A two-dimensional donor in a three-quarter disc with a Neumann wall: local-energy bounds

In effective atomic units, H = −½∇² − 2/r acts in the 2D continuum region r < 0.5, 0 < φ < 3π/2, with ∂ψ/∂r = 0 at r = 0.5 and ψ = 0 on the flat part of the boundary. The wave function is regular at r = 0. Bound E, the lowest level with the angular factor sin(2φ/3), from both sides. Levels are counted within that sector.

Bounds are rounded outwards (lower ones down, upper ones up). Gaps come from the printed numbers.

The angular factor is an eigenfunction of the angular Laplacian with eigenvalue −4/9. Put r = ½x and write the radial function as r^(2/3) f(x). On 0 < x < 1,
  Hf = [−6x f″ − 14f′ − 12f]/(3x).
The boundary condition is f′(1) = −(2/3)f(1). If f > 0 inside, E lies between the extremes of the local energy e = Hf/f (Barta). For e to stay finite, f needs f′(0) = −(6/7)f(0) (the cusp).

Degree 2 allows:
  f = 7 − 6x + 2x²,
  f′ = −6 + 4x,
  f″ = 4,
  3x·Hf = −8x − 24x²,
  e = (−8 − 24x)/(21 − 18x + 6x²).
Expand both polynomials in x^j(1 − x)^(2 − j):
j | numerator | denominator | ratio
0 | −8 | 21 | −0.38
1 | −40 | 24 | −1.67
2 | −32 | 9 | −3.56
The denominators are positive, so f has no other zero and e is a weighted mean of the ratios. Rows 2 and 0 prove −3.56 ≤ E ≤ −0.38.

Degree 7 does better:
  f = 26124 − 22392x + 11250x² − 3723x³ + 958x⁴ − 194x⁵ + 31x⁶ − 3x⁷,
  f′ = −22392 + 22500x − 11169x² + 3832x³ − 970x⁴ + 186x⁵ − 21x⁶,
  f″ = 22500 − 22338x + 11496x² − 3880x³ + 930x⁴ − 126x⁵,
  3x·Hf = −181296x + 155394x² − 77948x³ + 25364x⁴ − 5856x⁵ + 678x⁶ + 36x⁷,
  e = (−181296 + 155394x − 77948x² + 25364x³ − 5856x⁴ + 678x⁵ + 36x⁶)/(78372 − 67176x + 33750x² − 11169x³ + 2874x⁴ − 582x⁵ + 93x⁶ − 9x⁷).
Expand both polynomials in x^j(1 − x)^(7 − j):
j | numerator | denominator | ratio
0 | −181296 | 78372 | −2.313275
1 | −1113678 | 481428 | −2.313280
2 | −2952800 | 1276506 | −2.313189
3 | −4378826 | 1892961 | −2.313215
4 | −3921360 | 1695198 | −2.313217
5 | −2120492 | 916698 | −2.313185
6 | −641168 | 277173 | −2.313241
7 | −83628 | 36153 | −2.313169
Rows 1 and 7, rounded outwards, prove −2.313281 ≤ E ≤ −2.313169.

The next level in the sector is Δ ≈ 38.6 higher. Polynomials fitted to flatten e about a numerical solution's energy, checked exactly, give:
degree | lower | upper | gap/Δ | seconds
4 | −2.329 | −2.297 | 8.3e-4 | 0.007
6 | −2.313247 | −2.313164 | 2.2e-6 | 0.01
8 | −2.31320622 | −2.31320609 | 3.4e-9 | 0.01

At E ≈ −2.313 the eigenfunction's series begins 1 − 0.857x + 0.431x² − 0.143x³ + 0.0367x⁴ − 0.00752x⁵, and f/26124 begins 1 − 0.857x + 0.431x² − 0.143x³ + 0.0367x⁴ − 0.00743x⁵. The printed f of degree 7 has ⟨r⟩ ≈ 0.3565, against 0.3565 for the eigenfunction (both uncertified). Its bounds are 2.9e-6 Δ apart, while its mean energy agrees with E to 1e-8 Δ.

Local-energy bounds on the same level as the outer wall moves:
outer wall's r | lower | upper
0.35 | −0.809 | −0.808
0.45 | −2.061 | −2.060
0.5 | −2.314 | −2.313
0.65 | −2.532 | −2.531